Building a superpotential for an attractive power law, one function at a time

In the continuum in three dimensions, H = −∇² + V(r) (ħ = 1, mass ½), with V(r) = −1/r^(5/4). Bound the lowest level E with ℓ = 0 and with ℓ = 1 by factorizing H. Errors are relative to the binding energy.

Bounds are rounded outwards (lower ones down, upper ones up). Errors come from the printed numbers, unless stated otherwise.

For ℓ = 0 and any φ(r), let A = d/dr − 1/r + φ. On reduced radial functions H = A†A + L, where L = V + φ′ + 2φ/r − φ², so E ≥ inf L (Barta), as A†A ≥ 0. If the solution of Au = 0 has a finite norm and energy, it gives the upper bound ⟨L⟩. Maximizing inf L is a convex problem. Of 29 candidate terms, each step adds the one that does best and can be rounded and proved in interval arithmetic, with near ties going to the shorter formula. A few of the others, picked by rank, are compared with it, using unrounded and uncertified optima. The tables give each step's bounds, L at a few radii, and the time to round and prove the lower bound. Errors are measured from the middle of the node count's interval.

1. Alone, 1/r^(1/4) leaves an error of 22%. Using 1/√r instead would make it 4.8 times as large, and using 1/r^(5/8) instead would make it 8.0 times as large. With φ = 0.7/r^(1/4), L = 0.225/r^(5/4) − 0.49/√r ≥ −0.269, tightest at r ≈ 1.2. Here u = r exp(−14r^(3/4)/15).
2. Adding r e^(−0.2r) removes 89% of the error. That gain would be 99% as large with r/√(4 + r²), 83% with 1/(0.5 + r) and under 1% with 1/r. With φ = 0.624/r^(1/4) + 0.059r e^(−0.2r), L = 0.092/r^(5/4) − 0.389376/√r + 0.177e^(−0.2r) − 0.073632r^(3/4) e^(−0.2r) − 0.0118r e^(−0.2r) − 0.003481r²e^(−0.4r) ≥ −0.2257, tightest at r ≈ 0.79 and 3.4. Here u = r exp(−0.832r^(3/4) + 1.475e^(−0.2r) + 0.295r e^(−0.2r)).
3. Adding r/√(0.25 + r²) removes 54% of the error. That gain would be 97% as large with r e^(−0.04r²), 47% with r/(25 + r²) and under 1% with 1/r. With φ = 0.592/r^(1/4) + 0.047r e^(−0.2r) + 0.0384r/√(0.25 + r²), φ′ = −0.148/r^(5/4) + 0.0094(5 − r)e^(−0.2r) + 0.0768/(1 + 4r²)^(3/2) and L ≥ −0.2228, tightest at r ≈ 0.88 and 2.8.
4. Adding r/√(100 + r²) removes 49% of the error. That gain would be 96% as large with r e^(−0.04r²). With φ = 0.589/r^(1/4) + 0.03r e^(−0.2r) + 0.049r/√(0.25 + r²) + 0.089r/√(100 + r²), φ′ = −0.14725/r^(5/4) + 0.006(5 − r)e^(−0.2r) + 0.098/(1 + 4r²)^(3/2) + 8.9/(100 + r²)^(3/2) and L ≥ −0.2216, tightest at r ≈ 1.1 and 4.1.
5. Adding r/√(4 + r²) removes 75% of the error. That gain would be 99.9% as large with r e^(−0.5r). With φ = 0.591/r^(1/4) + 0.003r e^(−0.2r) + 0.0436r/√(0.25 + r²) + 0.1176r/√(100 + r²) + 0.0486r/√(4 + r²), φ′ = −0.14775/r^(5/4) + 0.0006(5 − r)e^(−0.2r) + 0.0872/(1 + 4r²)^(3/2) + 11.76/(100 + r²)^(3/2) + 0.1944/(4 + r²)^(3/2) and L ≥ −0.22067, tightest at r ≈ 0.23, 1.1, 2.8 and 6.2.

A validated node count gives −0.220366878 < E < −0.220366877.
step | lower | error | upper | error | L(0.3) | L(1.1) | L(2.3) | L(4.2) | L(9) | time
1 | −0.269 | 22% | −0.2176 | 1.3% | 0.119 | −0.267 | −0.244 | −0.202 | −0.149 | 10 ms
2 | −0.2257 | 2.4% | −0.22016 | 0.094% | −0.1616 | −0.2241 | −0.2238 | −0.2244 | −0.1831 | 40 ms
3 | −0.2228 | 1.1% | −0.22016 | 0.094% | −0.2214 | −0.2226 | −0.2225 | −0.2201 | −0.1824 | 70 ms
4 | −0.2216 | 0.56% | −0.220353 | 0.0063% | −0.2145 | −0.2216 | −0.2206 | −0.2215 | −0.2075 | 90 ms
5 | −0.22067 | 0.14% | −0.22036624 | 0.00029% | −0.21927 | −0.22065 | −0.22063 | −0.22060 | −0.21997 | 0.1 s

Refitting without one term multiplies the final unrounded error by ∞ (1/r^(1/4)), 1.1 (r e^(−0.2r)), 11 (r/√(0.25 + r²)), 7.8 (r/√(100 + r²)) and 4.0 (r/√(4 + r²)). At step 5 the dual optimum (uncertified), the lowest-energy distribution that these terms can't rule out, puts probabilities 0.019, 0.308, 0.563 and 0.110 at r ≈ 0.234, 1.00, 2.82 and 6.44. Its ⟨r⟩ ≈ 2.61 and ⟨V⟩ ≈ −0.590 compare with the true 2.61 and −0.588.

For ℓ = 1, L = V + φ′ + 4φ/r − φ².

1. Alone, 1/r^(1/4) leaves an error of 10%. Using 1/√r instead would make it 3.8 times as large, and using 1/r^(5/8) instead would make it 5.6 times as large. With φ = 0.33/r^(1/4), L = 0.2375/r^(5/4) − 0.1089/√r ≥ −0.0211, tightest at r ≈ 9.6. Here u = r² exp(−0.44r^(3/4)).
2. Adding r/√(400 + r²) removes 92% of the error. That gain would be 98% as large with 1/(10 + r). With φ = 0.295/r^(1/4) + 0.0401r/√(400 + r²), L = 0.10625/r^(5/4) − 0.087025/√r + 0.2005/√(400 + r²) − 0.023659r^(3/4)/√(400 + r²) − 0.00160801r²/(400 + r²) − 0.0401r²/(400 + r²)^(3/2) ≥ −0.01929, tightest at r ≈ 7.0 and 21. Here u = r² exp(−59r^(3/4)/150 − 0.0401√(400 + r²)).
3. Adding r e^(−0.2r) removes 90% of the error. That gain would be 71% as large with r e^(−0.01r²). With φ = 0.277/r^(1/4) + 0.04953r/√(400 + r²) + 0.00373r e^(−0.2r), φ′ = −0.06925/r^(5/4) + 19.812/(400 + r²)^(3/2) + 0.000746(5 − r)e^(−0.2r) and L ≥ −0.019152, tightest at r ≈ 9.4 and 22.

A validated node count gives −0.019136115 < E < −0.019136114.
step | lower | error | upper | error | L(3) | L(7.7) | L(13) | L(21) | L(40) | time
1 | −0.0211 | 10% | −0.01900 | 0.71% | −0.0027 | −0.0207 | −0.0206 | −0.0185 | −0.0149 | 9 ms
2 | −0.01929 | 0.80% | −0.0191339 | 0.012% | −0.01616 | −0.01927 | −0.01919 | −0.01928 | −0.01864 | 30 ms
3 | −0.019152 | 0.083% | −0.01913600 | 0.00060% | −0.019146 | −0.019146 | −0.019143 | −0.019151 | −0.018836 | 70 ms

At step 3 the dual optimum (uncertified), the lowest-energy distribution that these terms can't rule out, puts probabilities 0.0365, 0.5380 and 0.4255 at r ≈ 3.12, 9.26 and 22.0. Its ⟨r⟩ ≈ 14.5 and ⟨V⟩ ≈ −0.0510 compare with the true 14.5 and −0.0510.

These factorizations alone put the excitation energy between 0.20121 and 0.20154.